Bounds from concavity in the Kondo–Heisenberg model on the trellis lattice at n = 1

Spin-½ electrons move on an infinite two-dimensional lattice with sites A and B in each cell. Each site i also has a localized spin ½, labelled i′. Each cell's bonds, with the far end's cell offset in brackets, are of three types:
  α (legs): A–A(1,0), B–B(1,0), with t = 1, J′ = 0.2
  β (rungs): A–B, with t = 1, J′ = 0.2
  γ (between ladders): B–A(0,1), B–A(1,1), with t = 0.25, J′ = 0.01
Each site has five bonds.

  H = Σ_bonds [−t T_ij + J′ S_i′·S_j′] + Σ_sites J_K S_i·S_i′,

with T_ij = Σ_σ (c†_iσ c_jσ + h.c.), n_i = n_i↑ + n_i↓ and S_i the spin at i. Here J_K = 4. There is n = 1 electron per site, and e is the ground-state energy per site. Let x = 0.25 be the hopping on the γ bonds. What do energy bounds at other values of x prove about w = ⟨∂H/∂x⟩ per site, in any ground state at x = 0.25?

Bounds on e and w are rounded outwards (lower ones down, upper ones up). Gaps come from the printed numbers.

Here w = −⟨T_ij on γ bonds⟩, averaged over equivalent terms. The ground state at x = 0.25 is a trial state at any other x, so e(x) ≤ e(0.25) + (x − 0.25)w. A lower bound at a larger x therefore limits w from below, and one at a smaller x from above.

Lower bounds come from Anderson's argument. In a symmetry-averaged state equivalent terms have equal means, so one cell of H − μ Σ n_i has the same mean as any cluster operator h with the same total coefficient for each type of term. That mean is at least the lowest level of h over all particle numbers, or the sum of these if several clusters share h. All sites are equivalent. The coefficients are optimized on the sites A00 B00 A10 (I) and B00 A01 A11 (II), and then on A00 B00 A10 B10 A11, there with T_ij and S_i·S_j allowed on further pairs, in 2 s a point. Sites are named by position, so B10 is site B of cell (1,0). Upper bounds are from mean-field states or strips in matrix-product states of bond dimension up to 64. The gap between the two is given relative to the energy that the upper bound gains over uncorrelated sites, filled at random so as to minimize just the on-site terms.

At x = 0.25, with sites numbered from 1 as listed, the coefficients on three sites, at μ = 0.1, round to
  h on I = −1.44 T_13 − T_12 + 5.55 S_1·S_1′ − 0.03 S_2·S_2′ + 0.31 S_3·S_3′ + 0.22 S_1′·S_3′ + 0.2 S_1′·S_2′ − 0.01 n_1 − 0.01 n_2 − 0.01 n_3.
  h on II = −0.56 T_23 − 0.5(T_12 + T_13)/2 + 2.17(S_2·S_2′ + S_3·S_3′)/2 + 0.18 S_2′·S_3′ + 0.02(S_1′·S_2′ + S_1′·S_3′)/2 − 0.04 n_1 − 0.13(n_2 + n_3)/2.
With 0, 1, 2, … electrons the lowest levels are about −0.21, −4.82, −5.263, −5.284, −5.283, −4.86, −0.27 on I; −0.14, −1.35, −2.195, −2.199, −2.192, −1.49, −0.48 on II. The proved minima give e ≥ [−5.2840 − 2.1987 + 0.1 × 2]/2 ≥ −3.642.

At x = 0.5, the coefficients on three sites, at μ = 0.14, round to
  h on I = −1.1 T_13 − T_12 + 4.51 S_1·S_1′ + 0.05 S_2·S_2′ + 0.11 S_3·S_3′ + 0.17 S_1′·S_3′ + 0.2 S_1′·S_2′ + 0.01 n_1 + 0.01 n_2.
  h on II = −0.9 T_23 − (T_12 + T_13)/2 + 3.33(S_2·S_2′ + S_3·S_3′)/2 + 0.23 S_2′·S_3′ + 0.02(S_1′·S_2′ + S_1′·S_3′)/2 − 0.11 n_1 − 0.19(n_2 + n_3)/2.
The levels are about −0.19, −3.94, −4.255, −4.294, −4.24, −3.92, −0.15 on I; −0.17, −2.20, −3.568, −3.579, −3.558, −2.41, −0.77 on II. The proved minima give e ≥ [−4.2938 − 3.5795 + 0.14 × 2]/2 ≥ −3.797.

The table's other lower bounds, including all those on 5 sites, come from separate certificates that are not shown. Unless stated otherwise, what follows uses the better lower bound in each row.
x | lower bound, 3 sites | lower bound, 5 sites | upper bound | uncorrelated sites | gap
0 | −3.526 | −3.491 | – | – | –
0.0625 | −3.551 | −3.493 | – | – | –
0.125 | −3.578 | −3.497 | −3.267 | −3.000 | 86%
0.1875 | −3.609 | −3.505 | – | – | –
0.25 | −3.642 | −3.514 | −3.267 | −3.000 | 93%
0.375 | −3.715 | −3.541 | – | – | –
0.5 | −3.797 | −3.579 | −3.267 | −3.000 | 117%
0.75 | −3.979 | −3.684 | – | – | –
1 | −4.181 | −3.823 | – | – | –

The chords from x = 0.25 are:
  to 0: w ≤ (−3.267 + 3.491)/0.25 ≤ 0.896
  to 0.0625: w ≤ (−3.267 + 3.493)/0.1875 ≤ 1.206
  to 0.125: w ≤ (−3.267 + 3.497)/0.125 ≤ 1.840
  to 0.1875: w ≤ (−3.267 + 3.505)/0.0625 ≤ 3.808
  to 0.375: w ≥ (−3.541 + 3.267)/0.125 ≥ −2.192
  to 0.5: w ≥ (−3.579 + 3.267)/0.25 ≥ −1.248
  to 0.75: w ≥ (−3.684 + 3.267)/0.5 ≥ −0.834
  to 1: w ≥ (−3.823 + 3.267)/0.75 ≥ −0.742
So −0.742 ≤ w ≤ 0.896, from x = 1 and 0. The trial state has 0.000 (uncertified). With three sites the range is −1.219 to 1.036. The short chord to 0.375 is not the best, and over so small a step the gap 0.247 amounts to 2.0 in w.

At x = 0.125 the best chords go to 1 and 0: w ≥ (−3.823 + 3.267)/0.875 ≥ −0.636 and w ≤ (−3.267 + 3.491)/0.125 ≤ 1.792, against 0.000 in the trial state.
At x = 0.5 the best chords go to 1 and 0: w ≥ (−3.823 + 3.267)/0.5 ≥ −1.112 and w ≤ (−3.267 + 3.491)/0.5 ≤ 0.448, against 0.000 in the trial state.
These two ranges overlap, so they do not prove that w changes at all. Concavity also fills in the table: e(0.3125) is at least the average of −3.514 and −3.541, so at least −3.528, and at most −3.267 + 0.0625 × (0.896) ≤ −3.211.